Bottom of the lowest band, from local energies, in a hexagonal lattice with plane group p6

A particle in the infinite continuum has H = −∇² + V, where

V = C₁ − 0.5 C₂ + 0.5 C₃
C₁ = cos x + cos y + cos(x − y)
C₂ = cos(2x − y) + cos(x − 2y) + cos(x + y)
C₃ = cos(3x − y) + cos(2x − 3y) + cos(x + 2y)

The coordinates are the phases bᵢ·r of the cell's reciprocal basis, so ∇² = ∂x² + ∂x∂y + ∂y², with energies in units of ħ²b₁²/2m. Reciprocal vectors G = (h, j) have integer entries, and |G|² = h² + hj + j². Bound the least energy E₀, which is measured from V's mean.

Bounds are rounded outwards (lower ones down, upper ones up). Percentages come from the printed numbers.

Term by term V ≥ −(1×3 + 0.5×3 + 0.5×3) = −6, and subdividing the cell proves V ≥ v = −3.76. To improve on E₀ ≥ −3.76, write H = (∇ + ∇S)†·(∇ + ∇S) + ε, with S real and periodic. Here ε = V + ∇²S − |∇S|² is the local energy of exp(−S). The first term is nonnegative and annihilates exp(−S), so min ε ≤ E₀ ≤ max ε (Barta).

Build S from C₁, C₂ and C₃. Each symmetrized wave C below has −∇²C = tC, so its coefficient in ∇Cᵢ·∇Cⱼ is that in CᵢCⱼ times (tᵢ + tⱼ − t)/2.

wave | t | size at most
C₁ | 1 | 3
C₂ | 3 | 3
C₃ | 7 | 3
C₄ = cos 2x + cos 2y + cos(2x − 2y) | 4 | 3
C₅ = cos(3x − 2y) + cos(2x + y) + cos(x − 3y) | 7 | 3
C₆ = cos 3x + cos 3y + cos(3x − 3y) | 9 | 3
C₇ = cos(4x − 2y) + cos(2x − 4y) + cos(2x + 2y) | 12 | 3
C₈ = cos(4x − y) + cos(3x − 4y) + cos(x + 3y) | 13 | 3
C₉ = cos(4x − 3y) + cos(3x + y) + cos(x − 4y) | 13 | 3
C₁₀ = cos 4x + cos 4y + cos(4x − 4y) | 16 | 3
C₁₁ = cos(5x − 2y) + cos(3x − 5y) + cos(2x + 3y) | 19 | 3
C₁₂ = cos(5x − 4y) + cos(4x + y) + cos(x − 5y) | 21 | 3
C₁₃ = cos(6x − 2y) + cos(4x − 6y) + cos(2x + 4y) | 28 | 3

C₁² = 3/2 + C₁ + C₂ + (1/2) C₄, so |∇C₁|² = 3/2 + (1/2) C₁ − (1/2) C₂ − (1/2) C₄
C₁C₂ = C₁ + C₄ + (1/2) C₃ + (1/2) C₅, so ∇C₁·∇C₂ = (3/2) C₁ − (3/4) C₃ − (3/4) C₅
C₁C₃ = (1/2) C₂ + (1/2) C₄ + (1/2) C₅ + (1/2) C₆ + (1/2) C₇ + (1/2) C₈, so ∇C₁·∇C₃ = (5/4) C₂ + C₄ + (1/4) C₅ − (1/4) C₆ − C₇ − (5/4) C₈
C₂² = 3/2 + C₂ + C₆ + (1/2) C₇, so |∇C₂|² = 9/2 + (3/2) C₂ − (3/2) C₆ − (3/2) C₇
C₂C₃ = (1/2) C₁ + (1/2) C₄ + (1/2) C₅ + (1/2) C₉ + (1/2) C₁₀ + (1/2) C₁₁, so ∇C₂·∇C₃ = (9/4) C₁ + (3/2) C₄ + (3/4) C₅ − (3/4) C₉ − (3/2) C₁₀ − (9/4) C₁₁
C₃² = 3/2 + C₃ + C₁₂ + (1/2) C₁₃, so |∇C₃|² = 21/2 + (7/2) C₃ − (7/2) C₁₂ − (7/2) C₁₃

For S = s₁C₁ + s₂C₂ + s₃C₃, ε has mean −1.5 s₁² − 4.5 s₂² − 10.5 s₃², and its terms include C₁ times 1 − s₁ − 0.5 s₁² − 3 s₁s₂ − 4.5 s₂s₃, C₂ times −0.5 − 3 s₂ + 0.5 s₁² − 2.5 s₁s₃ − 1.5 s₂² and C₃ times 0.5 − 7 s₃ + 1.5 s₁s₂ − 3.5 s₃².

The coefficients 1, −1/6 and 1/14 would make ∇²S cancel V. Tuned for a term-by-term estimate, S = 0.78 C₁ − 0.033 C₂ + 0.063 C₃ gives
ε = −0.959175 + 0.0023755 C₁ − 0.2212835 C₂ + 0.0064985 C₃ + 0.212157 C₄ − 0.0600615 C₅ + 0.0262035 C₆ + 0.0999135 C₇ + 0.12285 C₈ − 0.0031185 C₉ − 0.006237 C₁₀ − 0.0093555 C₁₁ + 0.0138915 C₁₂ + 0.0138915 C₁₃.
The waves add up to at most 2.394 in size, so E₀ ≥ −3.36.

Tuned for the true minimum, S = 0.22 C₁ − 0.19 C₂ + 0.043 C₃ gives
ε = −0.2544645 + 0.917965 C₁ + 0.0164 C₂ + 0.1298285 C₃ + 0.02979 C₄ − 0.055175 C₅ + 0.05888 C₆ + 0.07307 C₇ + 0.02365 C₈ − 0.012255 C₉ − 0.02451 C₁₀ − 0.036765 C₁₁ + 0.0064715 C₁₂ + 0.0064715 C₁₃.
Subdivision proves −1.53 ≤ ε ≤ 3.2 everywhere.

Since min ε is concave in S, it can be maximized numerically, and then proved by subdivision. The listed waves join S in order of their terms' sizes in the last ε above. The shortfall is measured from the upper end of −1.18959 ≤ E₀ ≤ −1.18958, which Ritz's method and a Schur complement give in 453 fully symmetric functions (the ground state is positive, so it has that symmetry).

waves in S | rounded coefficients of C₁, C₂, C₃ | E₀ ≥ | relative shortfall | time
C₁, C₂ and C₃ | 0.22, −0.19, 0.043 | −1.52 | 28% | 21 ms
+ C₆, C₇ | 0.31, −0.21, 0.045 | −1.39 | 17% | 49 ms
+ C₄, C₅, C₁₁ | 0.78, −0.096, 0.048 | −1.265 | 6.3% | 0.1 s
+ C₈, C₉, C₁₀, C₁₂, C₁₃ | 0.76, −0.16, 0.030 | −1.214 | 2.1% | 0.3 s
+ 13 more from the previous row's ε | 0.84, −0.11, 0.050 | −1.1912 | 0.14% | 1.6 s

The dual of the first row minimizes the energy over densities subject only to the uncertainty relation ⟨−∇²⟩ ≥ (1/4) ⟨C₁⟩²/⟨3/2 + (1/2) C₁ − (1/2) C₂ − (1/2) C₄⟩ and those for other mixtures of C₁, C₂ and C₃. These means are uncertified:

mean of | relaxed density | ground state
C₁ | −1.2 | −1.1
C₂ | 1.5 | 1.2
C₃ | −0.42 | −0.38
−∇² | 0.63 | 0.75

Second-order perturbation theory gives −1²×(3/2)/1 − 0.5²×(3/2)/3 − 0.5²×(3/2)/7 ≈ −1.679, which is provably too low, by about 41% of |E₀|.